Counting the bound states of the well e^(−r²) − e^(−4r²)

In the continuum in three dimensions, H = −∇² + V(r) (ħ = 1, mass ½), with V(r) = −100(e^(−r²) − e^(−4r²)). For E = 0, −20 and −30, limit the number N(ℓ) of levels below E with angular momentum ℓ, and the total Σ(2ℓ + 1)N(ℓ).

Limits and their constants are rounded outwards to the digits shown (lower ones down, upper ones up), before being turned into whole counts. The tables' limits and the percentages come from the printed numbers.

In t = ln r, N(ℓ) counts the levels of −d²/dt² − q below −λ², where λ = ℓ + ½ and q = r²(E − V). At E = 0, q = 100r²(1 − e^(−3r²))e^(−r²), which peaks at r ≈ 1.1. As q ≤ 35.28 ≤ 6.5², only ℓ ≤ 5 can count (Hardy). Each nodal interval needs its own share of ∫q₊^p dt, where q₊ = max(q, 0) (Bargmann for p = 1, otherwise Glaser–Martin–Grosse–Thirring):
∫q₊ dt = 75/2 = 37.5, times 1/2, gives N ≤ 18.75/λ
∫q₊² dt = 7425/8 ≈ 928.13, times 3/16, gives N ≤ 174.1/λ³
∫q₊⁴ dt ≈ 814650, times 945/8192, gives N ≤ 93980/λ⁷
Solvable wells in t, with y ∝ r^b, give both limits. Morse's c + A(2y − y²) has ⌈(√A − √(λ² − c))/|b| − ½⌉ levels. Pöschl and Teller's c + Ay/(1 + y)² has ⌈(√(A + b²/4) − 2√(λ² − c))/b − ½⌉ levels. A negative count means none. Interval arithmetic proves:
(a) Aimed at ℓ = 4, y = r/1.1 allows q ≥ −49.39 + 83(2y − y²), so N ≥ ⌈8.610 − √(λ² + 49.39)⌉.
(b) Aimed at ℓ = 0, y = (r/0.95)³ allows q ≥ −5.95 + 140y/(1 + y)², so N ≥ ⌈3.475 − 2√(λ² + 5.95)/3⌉.
(c) Aimed at ℓ = 4, y = r⁴ allows q ≤ 4.61 + 140y/(1 + y)², so N ≤ ⌈2.500 − √(λ² − 4.61)/2⌉ for λ² > 4.61.
(d) Aimed at ℓ = 0, y = (r/0.96)⁴ allows q ≤ 0.13 + 196y/(1 + y)², so N ≤ ⌈3.036 − √(λ² − 0.13)/2⌉.
The table has the three integral limits that depend on λ, which are to be rounded down, and the lettered ones, which are to be rounded up. Then come the range that all the limits prove, and the true N from a validated node count.
ℓ | p=1 | p=2 | p=4 | (a) | (b) | (c) | (d) | proved | N
0 | 37.5 | 1400 | 12100000 | 1.56 | 1.81 | none | 2.87 | 2–3 | 3
1 | 12.5 | 51.6 | 5510 | 1.42 | 1.56 | none | 2.31 | 2–3 | 2
2 | 7.50 | 11.2 | 154 | 1.15 | 1.14 | 1.86 | 1.80 | 2 | 2
3 | 5.36 | 4.07 | 14.7 | 0.75 | 0.63 | 1.12 | 1.30 | 1–2 | 1
4 | 4.17 | 1.92 | 2.52 | 0.26 | 0.06 | 0.53 | 0.80 | 1 | 1
5 | 3.41 | 1.05 | 0.62 | −0.32 | −0.54 | −0.03 | 0.30 | 0 | 0
The total, 35, is bracketed by 2 + 6 + 10 + 7 + 9 = 34 and 3 + 9 + 10 + 14 + 9 = 45. For ℓ ≤ 5, Bargmann alone allows 212, and all the integrals 145. Numerically, as λ rises from ½, N drops at λ ≈ 1.279, 3.318 and 5.130. These have Σλ ≈ 9.727 and Σλ³ ≈ 173.63, which are 52% and 99.7% of their Lieb–Thirring limits, 18.75 and 174.1.

At E = −20, q = 20r²(−1 + 5e^(−r²) − 5e^(−4r²)), which peaks at r ≈ 0.88 and vanishes at 0.286 and 1.27. As q ≤ 16.72 ≤ 4.5², only ℓ ≤ 3 can count. The integrals are about 11.805, 144.56 and 29045, so N ≤ 5.903/λ, 27.11/λ³ and 3351/λ⁷.
(a) Aimed at ℓ = 2, y = (r/0.88)^(3/2) allows q ≥ −20.63 + 37(2y − y²), so N ≥ ⌈3.555 − 2√(λ² + 20.63)/3⌉.
(b) Aimed at ℓ = 0, y = (r/0.91)² allows q ≥ −5.61 + 21(2y − y²), so N ≥ ⌈1.791 − √(λ² + 5.61)/2⌉.
(c) Aimed at ℓ = 2, y = (r/0.83)⁶ allows q ≤ 2.52 + 68y/(1 + y)², so N ≤ ⌈0.963 − √(λ² − 2.52)/3⌉ for λ² > 2.52.
(d) Aimed at ℓ = 0, y = (r/0.78)⁶ allows q ≤ 0.16 + 108y/(1 + y)², so N ≤ ⌈1.303 − √(λ² − 0.16)/3⌉.
ℓ | p=1 | p=2 | p=4 | (a) | (b) | (c) | (d) | proved | N
0 | 11.9 | 217 | 429000 | 0.50 | 0.58 | none | 1.21 | 1–2 | 1
1 | 3.94 | 8.04 | 197 | 0.36 | 0.38 | none | 0.83 | 1 | 1
2 | 2.37 | 1.74 | 5.50 | 0.09 | 0.06 | 0.32 | 0.49 | 1 | 1
3 | 1.69 | 0.64 | 0.53 | −0.27 | −0.33 | −0.07 | 0.15 | 0 | 0
The total, 9, is bracketed by 1 + 3 + 5 = 9 and 2 + 3 + 5 = 10.

At E = −30, q = 10r²(−3 + 10e^(−r²) − 10e^(−4r²)), which peaks at r ≈ 0.81 and vanishes at 0.376 and 1.08. As q ≤ 9.61 ≤ 3.5², only ℓ ≤ 2 can count. The integrals are about 5.4756, 39.342 and 2634.9, so N ≤ 2.738/λ, 7.377/λ³ and 304.0/λ⁷.
(a) Aimed at ℓ = 0, y = (r/0.83)^(5/2) allows q ≥ −3.2 + 12(2y − y²), so N ≥ ⌈0.885 − 2√(λ² + 3.2)/5⌉.
(b) Aimed at ℓ = 2, y = (r/0.79)⁶ allows q ≤ 1.13 + 34.8y/(1 + y)², so N ≤ ⌈0.604 − √(λ² − 1.13)/3⌉ for λ² > 1.13.
(c) Aimed at ℓ = 0, y = (r/0.76)⁶ allows q ≤ 44y/(1 + y)², so N ≤ ⌈0.714 − λ/3⌉.
ℓ | p=1 | p=2 | p=4 | (a) | (b) | (c) | proved | N
0 | 5.48 | 59.1 | 39000 | 0.14 | none | 0.55 | 1 | 1
1 | 1.83 | 2.19 | 17.8 | −0.05 | 0.26 | 0.22 | 0–1 | 1
2 | 1.10 | 0.48 | 0.50 | −0.35 | −0.15 | −0.11 | 0 | 0
The total, 4, is bracketed by 1 and 1 + 3 = 4.